6 particles with the Riesz repulsion 1/r² in a periodic 3D cell

6 identical classical particles lie in a periodic cell of volume 6, which is a cube. They and their images interact by v(r) = 1/r², in a uniform neutralizing background. Enclose e₀, the least value of the energy per particle e.

Bounds, including those on the frustration, are rounded outwards (lower ones down, upper ones up). Gaps come from the printed bounds.

The edges are 1.817, 1.817, 1.817, and the wave exp(2πik·x) with indices (n₁ n₂ n₃) has k² = q/3.302, where q = n₁² + n₂² + n₃². Take Ewald's split v = s + w with s = ∫ exp(−τr²) dτ over τ > π, and let a hat denote the Fourier transform. Then e = b + ½ Σ s(r) + ½ Σ m ŵ(k). The first sum is over a particle's partners and images, averaged over particles, and the second over k ≠ 0, with m = |Σ exp(2πik·x)|²/36. The constant is b = [−ŝ(0) − w(0)]/2 = −4.71239. Both sums are nonnegative, so e₀ ≥ −4.713.

A Bravais lattice fits if its reciprocal basis has integer indices with determinant ±6. The best found are:
basis | q | first three r (partners) | ½ Σ s | ½ Σ m ŵ | e, at most
(1 −1 −1) (1 1 −1) (1 0 2) | 3, 3, 5 | 0.857 (2), 1.133 (4), 1.285 (4) | 0.1742 | 0.1369 | −4.4012
(1 −1 0) (1 0 2) (2 1 0) | 2, 5, 5 | 0.909 (4), 1.049 (2), 1.388 (4) | 0.2137 | 0.2295 | −4.269
(1 0 1) (0 2 0) (1 −1 −2) | 2, 4, 6 | 0.857 (2), 1.004 (4), 1.354 (4) | 0.2234 | 0.2332 | −4.255
(1 0 1) (0 2 0) (1 0 −2) | 2, 4, 5 | 0.857 (2), 0.909 (2), 1.249 (4) | 0.240 | 0.237 | −4.235
The best of 304 numerical descents is lower by 0.0053. Its fractional coordinates are about (0 0 0), (0.12 0.45 0.33), (0.3 0.82 0.63), (0.45 0.33 0.88), (0.63 0.7 0.18), (0.74 0.15 0.51). A particle's nearest partners average 2 at 0.93, 3 at 1.03–1.04, 1 at 1.07, 2 at 1.19 and 2 at 1.30, and its verified energy gives e₀ ≤ −4.4065.

Following Delsarte and Yudin, move a function g(x) = Σ g_k cos(2πk·x)/6 from the first sum to the second. Both stay nonnegative if g lies below s summed over images and g_k ≥ −ŵ(k), and the bound rises by [g₀ − g(0)]/2. Linear programs find g, and Taylor bounds on boxes prove the inequality. Gaps are relative to the 0.306 between b and the upper bound. Unused waves have g_k = 0, so their ½ Σ m ŵ is dropped, which is listed for the best trial on the same scale. The relaxed (dual) optimum can give an unused wave an impossible m ≤ −0.002, and the first with k² < 5.5 is named.
q up to | waves | lower bound | gap | dropped | violated | seconds
1 | 6 | −4.627 | 72% | 48% | m(1 1 0) = −0.10 | 0.1
2 | 18 | −4.605 | 65% | 30% | m(2 2 1) = −0.075 | 0.2
4 | 32 | −4.520 | 37% | 6.9% | m(2 2 0) = −0.061 | 0.09
8 | 92 | −4.4980 | 30% | under 0.1% | m(2 2 1) = −0.076 | 0.1
12 | 178 | −4.4943 | 29% | under 0.1% | – | 0.2
16 | 256 | no gain | – | under 0.1% | – | 0.1
So −4.4943 ≤ e₀ ≤ −4.4065.

Some waves of the best certificate, with m averaged over those related by symmetry (uncertified; 0 means zero within the solvers' tolerance):
indices | number | q | k | ŵ | ŵ + g_k | m, relaxed | m, trial
(1 0 0) | 6 | 1 | 0.550 | 0.958 | 0.974 | 0 | 0.0031
(1 1 0) | 12 | 2 | 0.778 | 0.206 | 0.149 | 0 | 0.044
(1 1 1) | 8 | 3 | 0.953 | 0.0556 | 0 | 0.34 | 0.31
(2 0 0) | 6 | 4 | 1.101 | 0.0166 | 0 | 0.25 | 0.022
(2 1 0) | 24 | 5 | 1.231 | 0.00520 | 0 | 0.23 | 0.26
(2 1 1) | 24 | 6 | 1.348 | 0.00170 | 0 | 0.28 | 0.23
(2 2 0) | 12 | 8 | 1.557 | 0.000193 | 0.0088 | 0 | 0.13
(2 2 1) | 24 | 9 | 1.651 | 6.66×10⁻⁵ | 0.0041 | 0 | 0.044
(3 0 0) | 6 | 9 | 1.651 | 6.66×10⁻⁵ | 0 | 0.045 | 0.12
Over all waves, and from unrounded values, the trial's ½ Σ (ŵ + g_k) m is 65% of the gap, with 45% from (1 1 0), and its pairs' s − g is the rest.

The infinite fcc crystal has e = −4.5372. This cell provably frustrates it, by between 0.042 and 0.14 per particle.